Quantum Max Cut on a graph with 7 vertices and 13 edges

On 7 qubits, hᵢⱼ = (1 − SWAPᵢⱼ)/2 projects on a singlet. Bound the top eigenvalue λ of Σ hᵢⱼ over the 13 edges 1–2, 1–3, 1–6, 2–3, 2–5, 2–6, 3–4, 3–7, 4–5, 4–6, 5–6, 5–7, 6–7.

Bounds are rounded outwards (lower ones down, upper ones up). Percentages come from the printed bounds, and the share of λ that the matching achieves is rounded down.

Any state's score bounds λ from below. A maximum cut, {1,2,4,7} | {3,5,6}, misses 1–2, 5–6, and scores 11/2 as a product state. Singlets on the matching 1–6, 3–7, 4–5 leave 1/4 on the other edges, and score 3 + 10/4 = 5.5.

From above, a star of d edges has Σh ≤ (d+1)/2, so the positive parts of 2⟨h⟩ − 1 form a fractional matching. Its dual, yᵢ + yⱼ ≥ 1 with y = 1/2 on every vertex, gives λ ≤ (13 + 3.5)/2 = 8.25.

Squares of Hermitian operators are nonnegative, and expand by h² = h and {hᵢⱼ, hᵢₖ} = (hᵢⱼ + hᵢₖ − hⱼₖ)/2. Images are under (4 7).
  (6 − 2(h₁₃ + h₂₃) − 3(h₃₄ + h₃₇))² = 36 − 12(h₁₃ + h₂₃) − 16.5(h₃₄ + h₃₇) − 2h₁₂ − 3(h₁₄ + h₁₇ + h₂₄ + h₂₇) − 4.5h₄₇, weight 16
  (2 − (h₃₄ + h₄₅ + h₄₆))² = 4 − 2(h₃₄ + h₄₅ + h₄₆) − 0.5(h₃₅ + h₃₆ + h₅₆), weight 25, 2 images
  (7 − 4h₂₅ − 3(h₄₅ + h₅₆ + h₅₇))² = 49 − 22h₂₅ − 18(h₄₅ + h₅₆ + h₅₇) − 6(h₂₄ + h₂₆ + h₂₇) − 4.5(h₄₆ + h₄₇ + h₆₇), weight 14
  (2 − (h₁₆ + h₄₆ + h₆₇))² = 4 − 2(h₁₆ + h₄₆ + h₆₇) − 0.5(h₁₄ + h₁₇ + h₄₇), weight 8
  (10 − 4h₁₆ − 2h₂₆ − 5(h₄₆ + h₆₇) − h₅₆)² = 100 − 38h₁₆ − 21h₂₆ − 45(h₄₆ + h₆₇) − 11h₅₆ − 4h₁₂ − 10(h₁₄ + h₁₇) − 2h₁₅ − 5(h₂₄ + h₂₇) − h₂₅ − 2.5(h₄₅ + h₅₇) − 12.5h₄₇, weight 4
  (3 − 2(h₁₂ + h₁₃ + h₂₃))² = 9 − 6(h₁₂ + h₁₃ + h₂₃), weight 20
  (3 − 2(h₁₂ + h₁₆ + h₂₆))² = 9 − 6(h₁₂ + h₁₆ + h₂₆), weight 24
The weighted sum is ≥ 0, with constant 16×36 + 2×25×4 + 14×49 + 8×4 + 4×100 + 20×9 + 24×9 = 2290. Dropping non-edges, each coefficient of −h should reach 312:
  1–2: 16×2 + 4×4 + 20×6 + 24×6 = 312
  1–3: 16×12 + 20×6 = 312
  1–6: 8×2 + 4×38 + 24×6 = 312
  2–3: 16×12 + 20×6 = 312
  2–5: 14×22 + 4×1 = 312
  2–6: 14×6 + 4×21 + 24×6 = 312
  3–4, 3–7: 16×16.5 + 25×2 = 314
  4–5, 5–7: 25×2 + 14×18 + 4×2.5 = 312
  4–6, 6–7: 25×2 + 14×4.5 + 8×2 + 4×45 = 309, short by 3 each
  5–6: 2×25×0.5 + 14×18 + 4×11 = 321
Since h ≤ 1, λ ≤ (2290 + 6)/312 < 7.3590.

Diagonalization certifies 7.01951 ≤ λ ≤ 7.01952. Measured from the lower end, the stars are 18% off and these squares 4.8%. At level k of a hierarchy, a semidefinite program finds the best sum of squares of degree-k polynomials in Paulis or swaps:
  Pauli level 1 (16 moments): λ ≤ 10.0001, 42% off
  swap level 1 (81 moments): λ ≤ 7.0281, 0.12% off
  Pauli level 2 (81 moments): λ ≤ 7.02020, 0.0098% off
  swap level 2 (141 moments, 0.7 s): λ ≤ 7.01952, <0.001% off

Uncertified ⟨h⟩ at swap level 1 (in brackets, the top eigenstate), for one edge of each symmetry class: 0.19 (0.09) on 1–2, 0.55 (0.58) on 1–3, 0.63 (0.67) on 1–6, 0.56 (0.61) on 2–3, 0.71 (0.74) on 2–5, 0.52 (0.55) on 2–6, 0.65 (0.63) on 3–4, 0.64 (0.63) on 4–5, 0.62 (0.61) on 4–6, 0.06 (0.06) on 5–6. The relaxation puts 7.579 on the 21 pairs within {1…7}, where a total spin ≥ 1/2 allows (7 − 1)(7 + 3)/8 = 7.5. That constraint alone gives 7.02036, closing 90% of the gap.

Total spin 7/2 scores 0. For each lower total spin S, the top eigenvalue, and its bound from swap level 1 with ⟨hS²⟩ = S(S+1)⟨h⟩ imposed:
  S = 5/2, irrep [6,1], dimension 7 − 1 = 6: 3.362; bound 3.362
  S = 3/2, irrep [5,2], dimension 21 − 7 = 14: 5.708; bound 5.709
  S = 1/2, irrep [4,3], dimension 35 − 21 = 14: 7.020; bound 7.021
Only S = 1/2 has a bound reaching λ.

By the printed squares alone, the matching achieves 5.5/7.3590 ≥ 74.7% of λ.